A one-dimensional mixture of three Bose gases and one Fermi gas with contact repulsion

Spinless particles fill an infinite line, with ħ = 1, total density 1 and pair potentials λc δ(x − x′). We bound the ground-state energy per particle, E, at λ = 0.05, 0.2, 1 and 2.

Species | Density | Mass | c with A | c with B | c with C | c with D
A (boson) | 0.3 | 1 | 6 | 4 | 2 | 4
B (boson) | 0.3 | 1 | 4 | 4 | 1 | 0
C (boson) | 0.3 | 1 | 2 | 1 | 6 | 2
D (fermion) | 0.1 | 1 | 4 | 0 | 2 | –

Bounds on E and e(γ) are rounded outwards (lower ones down, upper ones up). Gaps come from the printed numbers.

A Lieb–Liniger gas of density n, inverse mass μ and coupling g has the energy density μn³e(γ)/2, with γ = g/(μn). Here e rises from γ at weak coupling to π²/3, and is enclosed from its integral equation, at the unrounded γ. The lowest state of any symmetry is bosonic, so this is a lower bound for any set of species that share μ and g. Split H into such pieces, where the μ's of those that hold a species add to at most its 1/mass, and the g's of those that hold a pair to at most its λc. The pieces' energies add to a lower bound. Like fermions never meet, so their coupling counts as ∞.

λ | Piece | n | μ | g | γ | e(γ) ≥ | Energy
0.05 | ABC | 0.9 | 0.23 | 0.05 | 0.242 | 0.1949 | 0.01634
0.05 | ACD | 0.7 | 0.15 | 0.05 | 0.476 | 0.3512 | 0.00903
0.05 | AB | 0.6 | 0.53 | 0.15 | 0.472 | 0.3484 | 0.01994
0.05 | AD | 0.4 | 0.087 | 0.05 | 1.44 | 0.8362 | 0.00233
0.05 | CD | 0.4 | 0.15 | 0.05 | 0.833 | 0.5547 | 0.00266
0.05 | C | 0.3 | 0.47 | 0.15 | 1.06 | 0.6699 | 0.00425
0.05 | D | 0.1 | 0.613 | ∞ | ∞ | 3.289 | 0.00101
So E ≥ 0.0555. Unused coupling: AD 0.1.
0.2 | ABC | 0.9 | 0.23 | 0.2 | 0.966 | 0.62247 | 0.05218
0.2 | ACD | 0.7 | 0.16 | 0.2 | 1.79 | 0.97338 | 0.02671
0.2 | AB | 0.6 | 0.53 | 0.6 | 1.89 | 1.0103 | 0.05783
0.2 | AD | 0.4 | 0.0765 | 0.2 | 6.54 | 1.9877 | 0.00487
0.2 | CD | 0.4 | 0.2 | 0.2 | 2.50 | 1.2117 | 0.00775
0.2 | C | 0.3 | 0.41 | 0.6 | 4.88 | 1.7484 | 0.00968
0.2 | D | 0.1 | 0.5635 | ∞ | ∞ | 3.2898 | 0.00093
So E ≥ 0.159. Unused coupling: AD 0.4.
1 | ABC | 0.9 | 0.35 | 1 | 3.17 | 1.396 | 0.1781
1 | ACD | 0.7 | 0.21 | 1 | 6.80 | 2.019 | 0.0727
1 | AB | 0.6 | 0.44 | 2.82 | 10.7 | 2.356 | 0.1120
1 | CD | 0.4 | 0.34 | 1 | 7.35 | 2.081 | 0.0226
1 | B | 0.3 | 0.21 | 0.18 | 2.86 | 1.313 | 0.0037
1 | C | 0.3 | 0.1 | 3 | 100 | 3.162 | 0.0043
1 | D | 0.1 | 0.45 | ∞ | ∞ | 3.289 | 0.0007
So E ≥ 0.394. Unused coupling: AA 1.18, AB 0.18, AD 3.
2 | ABC | 0.9 | 0.45 | 2 | 4.94 | 1.758 | 0.2884
2 | ACD | 0.7 | 0.24 | 2 | 11.9 | 2.429 | 0.1000
2 | AB | 0.6 | 0.31 | 5.2 | 28.0 | 2.867 | 0.0960
2 | CD | 0.4 | 0.31 | 2 | 16.1 | 2.612 | 0.0259
2 | B | 0.3 | 0.24 | 0.8 | 11.1 | 2.383 | 0.0077
2 | D | 0.1 | 0.45 | ∞ | ∞ | 3.289 | 0.0007
So E ≥ 0.518. Unused coupling: AA 2.8, AB 0.8, AD 6, CC 6.

From above, a group of species shares one Lieb–Liniger wavefunction, with μ averaged over its particles and g over its pairs. Groups that overlap are independent, and add the mean field λc n n′ for each two of their species. Separate domains divide the line; n is then the density inside one, and its energy is weighted by its share.

λ | Group | Domain (share) | n | μ | g | γ | e(γ) ≤ | Energy
0.05 | AB | 1 (1) | 0.6 | 1 | 0.225 | 0.375 | 0.2866 | 0.03095
0.05 | C | 1 (1) | 0.3 | 1 | 0.3 | 1.00 | 0.6393 | 0.00863
0.05 | D | 1 (1) | 0.1 | 1 | ∞ | ∞ | 3.290 | 0.00165
Mean field adds 0.02250, so E ≤ 0.0638.
0.2 | AB | 1 (1) | 0.6 | 1 | 0.9 | 1.50 | 0.8624 | 0.0931
0.2 | C | 1 (1) | 0.3 | 1 | 1.2 | 4.00 | 1.585 | 0.0214
0.2 | D | 1 (1) | 0.1 | 1 | ∞ | ∞ | 3.290 | 0.0016
Mean field adds 0.0900, so E ≤ 0.207.
1 | A | 1 (0.38) | 15/19 | 1 | 6 | 7.60 | 2.107 | 0.1970
1 | B | 2 (0.62) | 15/31 | 1 | 4 | 8.27 | 2.172 | 0.0763
1 | C | 2 (0.62) | 15/31 | 1 | 6 | 12.4 | 2.456 | 0.0863
1 | D | 2 (0.62) | 5/31 | 1 | ∞ | ∞ | 3.290 | 0.0043
Mean field adds 0.2419, so E ≤ 0.606.
2 | AC | 1 (0.66) | 10/11 | 1 | 8 | 8.80 | 2.2182 | 0.5500
2 | B | 2 (0.34) | 15/17 | 1 | 8 | 9.07 | 2.2402 | 0.2616
2 | D | 2 (0.34) | 5/17 | 1 | ∞ | ∞ | 3.2899 | 0.0142
So E ≤ 0.826.

Method | λ = 0.05 | λ = 0.2 | λ = 1 | λ = 2
E ≥, pieces of one species (0.03 s per λ) | 0.0251 | 0.061 | 0.108 | 0.120
E ≥, pieces of up to two species (0.09 s) | 0.0504 | 0.142 | 0.326 | 0.399
E ≥, pieces of up to three species (0.1 s) | 0.0555 | 0.159 | 0.394 | 0.518
E ≥, pieces of up to four species (0.1 s) | 0.0555 | 0.159 | 0.394 | 0.518
E ≤, all independent | 0.0657 | 0.224 | 0.919 | 1.741
E ≤, one group | 1.6450 | 1.645 | 1.645 | 1.645
E ≤, all apart | 0.1421 | 0.386 | 0.951 | 1.206
E ≤, best grouping | 0.0638 | 0.207 | 0.606 | 0.826
best gap/upper bound | 13% | 23% | 35% | 37%